Three-index conditions on a few orbitals: quartet TcC, (11e, 10o)

The bond length is set to 1.66 Å. H is the Coulomb Hamiltonian of 11 electrons in the 10 natural orbitals of a ⁴A₂ CASSCF/def2-SVP (core potential on Tc) solution, with 5 inner orbitals (3 a₁, 1 b₁, 1 b₂) kept full. This finite model is defined by its integrals in double precision, and its lower bounds say nothing about the continuum.

Orbitals (C2v labels; main atomic weights):
1 (a₁): C 2sσ
2 (a₁): σ; Tc 4d 55%, C 2p 39%
3 (b₁), 4 (b₂): π; Tc 4d 62%, C 2p 38%
5 (a₁): σ on Tc; Tc 5s 79%, C 2p 8%
6 (a₁), 7 (a₂): Tc 4dδ
8 (b₁), 9 (b₂): π*; C 2p 61%, Tc 4d 38%
10 (a₁): σ*; C 2p 50%, Tc 4d 29%

The determinant Φ with occupations |2222111000⟩ and unpaired spins up lies at −117.7349 hartree. E is H's lowest quartet eigenvalue, in millihartree (mEh) from there, and −E will be called the correlation energy. On which orbitals must T1 and T2′ be imposed to mend the DQG lower bound?

Energy bounds are rounded outwards (lower ones down, upper ones up). The gaps and percentages that follow come from the printed numbers.

⟨H⟩ is linear in the one- and two-electron density matrices (the moments), so its minimum under conditions that every state obeys is a lower bound, here certified in interval arithmetic. The minimizing moments are called the optimum. With annihilators a, occupations n = a†a and their total N, ⟨B†B⟩ ≥ 0 for any linear combination B of monomials aa (D), a†a† (Q) or a†a (G). For aaa (T1) or a†aa (T2), the three-electron terms cancel in ⟨B†B + BB†⟩ ≥ 0. T2′ is ⟨B†B + CC†⟩ ≥ 0, where C is of type a†aa and B adds single annihilators to it. The moments are averaged over the quartet (Ψ's below, too), and obey the sum rules ⟨S²⟩ = 15/4 and ⟨X(N − 11)⟩ = 0 for X = 1 or a†a.

Full CI (5,008 ⁴A₂ functions) gives a state Ψ with the leading weights |2222111000⟩ 0.836, |2211111110⟩ 0.020, |2202111200⟩ 0.018, |2220111020⟩ 0.018, |2212111100⟩ 0.016, |2221111010⟩ 0.016 and occupations 1.984, 1.922, 1.891, 1.891, 1.004, 1.001, 1.001, 0.114, 0.114, 0.077. Ψ proves E ≤ −179.50 and is numerically exact, so a lower bound's gap to that is its own slack. DQG gives E ≥ −216.7 in 0.4 s, a gap of 37.2 mEh, or 21% of the correlation energy.

Restricted to k orbitals, T1 and T2′ are matrices with one row for each operator, or k(2k² − k + 1) spin-adapted rows. The DQG optimum, with (uncertified) occupations 1.960, 1.890, 1.857, 1.857, 1.011, 1.031, 1.031, 0.135, 0.135, 0.092, violates them by over 10⁻⁵ on 11 of the 45 pairs, 82 of the 120 triples and 197 of the 210 quadruples of orbitals. An eigenvalue is the least value of a condition's mean square over B with coefficients of norm 1. Each line below adds the conditions on one of the most violated sets to DQG, or on all sets of a size at once, as separate matrices.
orbitals | rows | lowest eigenvalue | E ≥ | DQG gap closed
{1,5} | 14 | −0.0040 | −216.7 | 0%
{3,8} | 14 | −0.0030 | −216.7 | 0%
{3,5,8} | 48 | −0.022 | −216.5 | 0.5%
{4,5,9} | 48 | −0.022 | −216.5 | 0.5%
{2,6,10} | 48 | −0.021 | −216.5 | 0.5%
{2,5,6,10} | 116 | −0.027 | −215.9 | 2.2%
{2,5,7,10} | 116 | −0.027 | −215.9 | 2.2%
{3,5,6,8} | 116 | −0.025 | −216.0 | 1.9%
{4,5,6,9} | 116 | −0.025 | −216.0 | 1.9%
all pairs | 630 | – | −216.6 | 0.3%
all triples | 5760 | – | −210.3 | 17%

Now grow the best of those quadruples, 2 [σ], 5 [σ on Tc], 7 [Tc 4dδ] and 10 [σ*], by adding each time the orbital that exposes the lowest eigenvalue. The DQG optimum violates T1 on the set. Take B₁ = a₁₀↓a₁₀↑a₇↑ and B₂ = a₁₀↑a₇↓a₂↑ (braces are anticommutators).
rounded mean of | Ψ | DQG
{B₁†, B₁} = n₇↑n₁₀↑n₁₀↓ + (1−n₇↑)(1−n₁₀↑)(1−n₁₀↓) = 1 − n₇↑ − n₁₀↑ − n₁₀↓ + n₇↑n₁₀↑ + n₇↑n₁₀↓ + n₁₀↑n₁₀↓ | 0.4760 | 0.4737
{B₂†, B₂} = n₂↑n₇↓n₁₀↑ + (1−n₂↑)(1−n₇↓)(1−n₁₀↑) | 0.0076 | 0.0039
{B₁†, B₂} = −[n₁₀↑ + (1−n₁₀↑)]a†₇↑a†₁₀↓a₇↓a₂↑ = −a†₇↑a†₁₀↓a₇↓a₂↑ | −0.0322 | −0.0554
In the last column the cross term's size exceeds the Cauchy–Schwarz limit √(0.4737×0.0039) = 0.0430. For B = B₁ + 7B₂, ⟨B†B + BB†⟩ = 0.4737 + 49×0.0039 − 14×0.0554 = −0.1108, against 0.3976 in Ψ.
The DQG optimum violates T2′ on the set. Take B₁ = a†₇↓a₁₀↑a₇↑ and B₂ = a†₁₀↓a₁₀↑a₂↑.
rounded mean of | Ψ | DQG
{B₁†, B₁} = n₇↑(1−n₇↓)n₁₀↑ + (1−n₇↑)n₇↓(1−n₁₀↑) = n₇↓ − n₇↑n₇↓ + n₇↑n₁₀↑ − n₇↓n₁₀↑ | 0.498 | 0.482
{B₂†, B₂} = n₂↑n₁₀↑(1−n₁₀↓) + (1−n₂↑)(1−n₁₀↑)n₁₀↓ | 0.009 | 0.001
{B₁†, B₂} = −[n₁₀↑ + (1−n₁₀↑)]a†₇↑a†₁₀↓a₇↓a₂↑ = −a†₇↑a†₁₀↓a₇↓a₂↑ | −0.032 | −0.055
In the last column the cross term's size exceeds the Cauchy–Schwarz limit √(0.482×0.001) = 0.022. For B = B₁ + 6B₂, ⟨B†B + BB†⟩ = 0.482 + 36×0.001 − 12×0.055 = −0.142, against 0.438 in Ψ. With 116 rows on {2,5,7,10} (0.4 s), E ≥ −215.9: 2.2% of the DQG gap is closed.

Adding orbital 1, 3, 4, 6, 8 or 9 would expose an eigenvalue of −0.013, −0.011, −0.011, −0.032, −0.0067 or −0.0067, so 6 [Tc 4dδ] is next. The previous optimum violates T1 on the enlarged set. Take B₁ = a₁₀↓a₁₀↑a₆↑, B₂ = a₁₀↑a₆↑a₂↓ and B₃ = a₁₀↑a₆↓a₂↑.
rounded mean of | Ψ | optimum
{B₁†, B₁} = n₆↑n₁₀↑n₁₀↓ + (1−n₆↑)(1−n₁₀↑)(1−n₁₀↓) = 1 − n₆↑ − n₁₀↑ − n₁₀↓ + n₆↑n₁₀↑ + n₆↑n₁₀↓ + n₁₀↑n₁₀↓ | 0.476 | 0.464
{B₂†, B₂} = n₂↓n₆↑n₁₀↑ + (1−n₂↓)(1−n₆↑)(1−n₁₀↑) | 0.021 | 0.021
{B₃†, B₃} = n₂↑n₆↓n₁₀↑ + (1−n₂↑)(1−n₆↓)(1−n₁₀↑) | 0.008 | 0.006
{B₁†, B₂} = [n₆↑n₁₀↑ − (1−n₆↑)(1−n₁₀↑)]a†₁₀↓a₂↓ = −(1 − n₆↑ − n₁₀↑)a†₁₀↓a₂↓ | 0.016 | 0.027
{B₁†, B₃} = −[n₁₀↑ + (1−n₁₀↑)]a†₆↑a†₁₀↓a₆↓a₂↑ = −a†₆↑a†₁₀↓a₆↓a₂↑ | −0.032 | −0.058
{B₂†, B₃} = [n₁₀↑ + (1−n₁₀↑)]a†₂↓a†₆↑a₆↓a₂↑ = a†₂↓a†₆↑a₆↓a₂↑ | 0.000 | 0.007
For B = B₁ − 2B₂ + 5B₃, the last column gives ⟨B†B + BB†⟩ = 0.464 + 4×0.021 + 25×0.006 − 4×0.027 − 10×0.058 − 20×0.007 = −0.130, against 0.376 in Ψ.
The previous optimum violates T2′ on the enlarged set. Take B₁ = a†₆↓a₂↓a₂↑ and B₂ = a†₆↑a₁₀↑a₂↑.
rounded mean of | Ψ | optimum
{B₁†, B₁} = n₂↑n₂↓(1−n₆↓) + (1−n₂↑)(1−n₂↓)n₆↓ = n₆↓ + n₂↑n₂↓ − n₂↑n₆↓ − n₂↓n₆↓ | 0.475 | 0.454
{B₂†, B₂} = n₂↑(1−n₆↑)n₁₀↑ + (1−n₂↑)n₆↑(1−n₁₀↑) | 0.008 | 0.003
{B₁†, B₂} = [n₂↑ + (1−n₂↑)]a†₂↓a†₆↑a₁₀↑a₆↓ = a†₂↓a†₆↑a₁₀↑a₆↓ | 0.032 | 0.058
In the last column the cross term's size exceeds the Cauchy–Schwarz limit √(0.454×0.003) = 0.037. For B = B₁ − 6B₂, ⟨B†B + BB†⟩ = 0.454 + 36×0.003 − 12×0.058 = −0.134, against 0.379 in Ψ. With 230 rows on {2,5,6,7,10} (0.5 s), E ≥ −214.8: 5.1% of the DQG gap is closed.

Adding orbital 1, 3, 4, 8 or 9 would expose an eigenvalue of −0.013, −0.016, −0.016, −0.013 or −0.013, so 3 [π] is next. The previous optimum violates T1 on the enlarged set. Take B₁ = a₁₀↓a₅↑a₃↑, B₂ = a₁₀↑a₅↓a₃↑ and B₃ = a₅↓a₅↑a₃↑.
rounded mean of | Ψ | optimum
{B₁†, B₁} = n₃↑n₅↑n₁₀↓ + (1−n₃↑)(1−n₅↑)(1−n₁₀↓) = 1 − n₃↑ − n₅↑ − n₁₀↓ + n₃↑n₅↑ + n₃↑n₁₀↓ + n₅↑n₁₀↓ | 0.0372 | 0.0497
{B₂†, B₂} = n₃↑n₅↓n₁₀↑ + (1−n₃↑)(1−n₅↓)(1−n₁₀↑) | 0.0384 | 0.0374
{B₃†, B₃} = n₃↑n₅↑n₅↓ + (1−n₃↑)(1−n₅↑)(1−n₅↓) | 0.0045 | 0.0027
{B₁†, B₂} = [n₃↑ + (1−n₃↑)]a†₅↑a†₁₀↓a₁₀↑a₅↓ = a†₅↑a†₁₀↓a₁₀↑a₅↓ | −0.0004 | −0.0011
{B₁†, B₃} = [n₃↑n₅↑ − (1−n₃↑)(1−n₅↑)]a†₁₀↓a₅↓ = −(1 − n₃↑ − n₅↑)a†₁₀↓a₅↓ | −0.0046 | −0.0110
{B₂†, B₃} = −[n₃↑n₅↓ − (1−n₃↑)(1−n₅↓)]a†₁₀↑a₅↑ = (1 − n₃↑ − n₅↓)a†₁₀↑a₅↑ | 0.0049 | 0.0107
For B = B₁ − B₂ + 3B₃, the last column gives ⟨B†B + BB†⟩ = 0.0497 + 0.0374 + 9×0.0027 + 2×0.0011 − 6×0.0110 − 6×0.0107 = −0.0166, against 0.0599 in Ψ.
The previous optimum violates T2′ on the enlarged set. Take B₁ = n₃↑a₅↑, B₂ = n₃↓a₅↑, B₃ = a†₃↓a₅↓a₃↑ and B₄ = a†₆↓a₅↓a₅↑.
rounded mean of | Ψ | optimum
{B₁†, B₁} = n₃↑n₅↑ + n₃↑(1−n₅↑) = n₃↑ | 0.9456 | 0.9287
{B₂†, B₂} = n₃↓n₅↑ + n₃↓(1−n₅↑) | 0.9456 | 0.9287
{B₃†, B₃} = n₃↑(1−n₃↓)n₅↓ + (1−n₃↑)n₃↓(1−n₅↓) | 0.0298 | 0.0164
{B₄†, B₄} = n₅↑n₅↓(1−n₆↓) + (1−n₅↑)(1−n₅↓)n₆↓ | 0.0035 | 0.0099
{B₁†, B₂} = n₃↑n₃↓n₅↑ + n₃↑n₃↓(1−n₅↑) = n₃↑n₃↓ | 0.9148 | 0.8961
{B₁†, B₃} = −a†₃↓a₅↓a₃↑a†₃↑a†₅↑a₃↑ = a†₃↓a†₅↑a₅↓a₃↑ | 0.0010 | 0.0163
{B₁†, B₄} = [n₃↑n₅↑ + n₃↑(1−n₅↑)]a†₆↓a₅↓ = n₃↑a†₆↓a₅↓ | 0.0000 | 0.0003
{B₂†, B₃} = −a†₃↓a†₅↑a₃↓a†₃↓a₅↓a₃↑ = −a†₃↓a†₅↑a₅↓a₃↑ | −0.0010 | −0.0163
{B₂†, B₄} = [n₃↓n₅↑ + n₃↓(1−n₅↑)]a†₆↓a₅↓ = n₃↓a†₆↓a₅↓ | 0.0003 | 0.0045
{B₃†, B₄} = [n₅↓ + (1−n₅↓)]a†₃↑a†₆↓a₅↑a₃↓ = a†₃↑a†₆↓a₅↑a₃↓ | 0.0003 | 0.0042
For B = B₁ − B₂ − 2B₃ + B₄, the last column gives ⟨B†B + BB†⟩ = 0.9287 + 0.9287 + 4×0.0164 + 0.0099 − 2×0.8961 − 4×0.0163 + 2×0.0003 − 4×0.0163 − 2×0.0045 − 4×0.0042 = −0.0149, against 0.1745 in Ψ. With 402 rows on {2,3,5,6,7,10} (0.6 s), E ≥ −214.6: 5.6% of the DQG gap is closed.

Adding orbital 1, 4, 8 or 9 would expose an eigenvalue of −0.013, −0.026, −0.025 or −0.014, so 4 [π] is next. With 644 rows on {2,3,4,5,6,7,10} (0.9 s), E ≥ −213.8: 7.8% of the DQG gap is closed.

Adding orbital 1, 8 or 9 would expose an eigenvalue of −0.016, −0.029 or −0.029, so 8 [π*] is next. With 968 rows on {2,3,4,5,6,7,8,10} (1.8 s), E ≥ −209.4: 20% of the DQG gap is closed.

Adding orbital 1 or 9 would expose an eigenvalue of −0.021 or −0.038, so 9 [π*] is next. With 1,386 rows on {2,3,4,5,6,7,8,9,10} (4.2 s), E ≥ −199.7: 46% of the DQG gap is closed.

Orbital 1 [C 2sσ] comes last. With 1,910 rows on {1,2,3,4,5,6,7,8,9,10} (7.5 s), E ≥ −183.75: 89% of the DQG gap is closed, and 4.25 mEh (2.4% of the correlation energy) is left.

So 9 of the 10 orbitals, with 73% of the rows, bring 52% of what all 10 gain.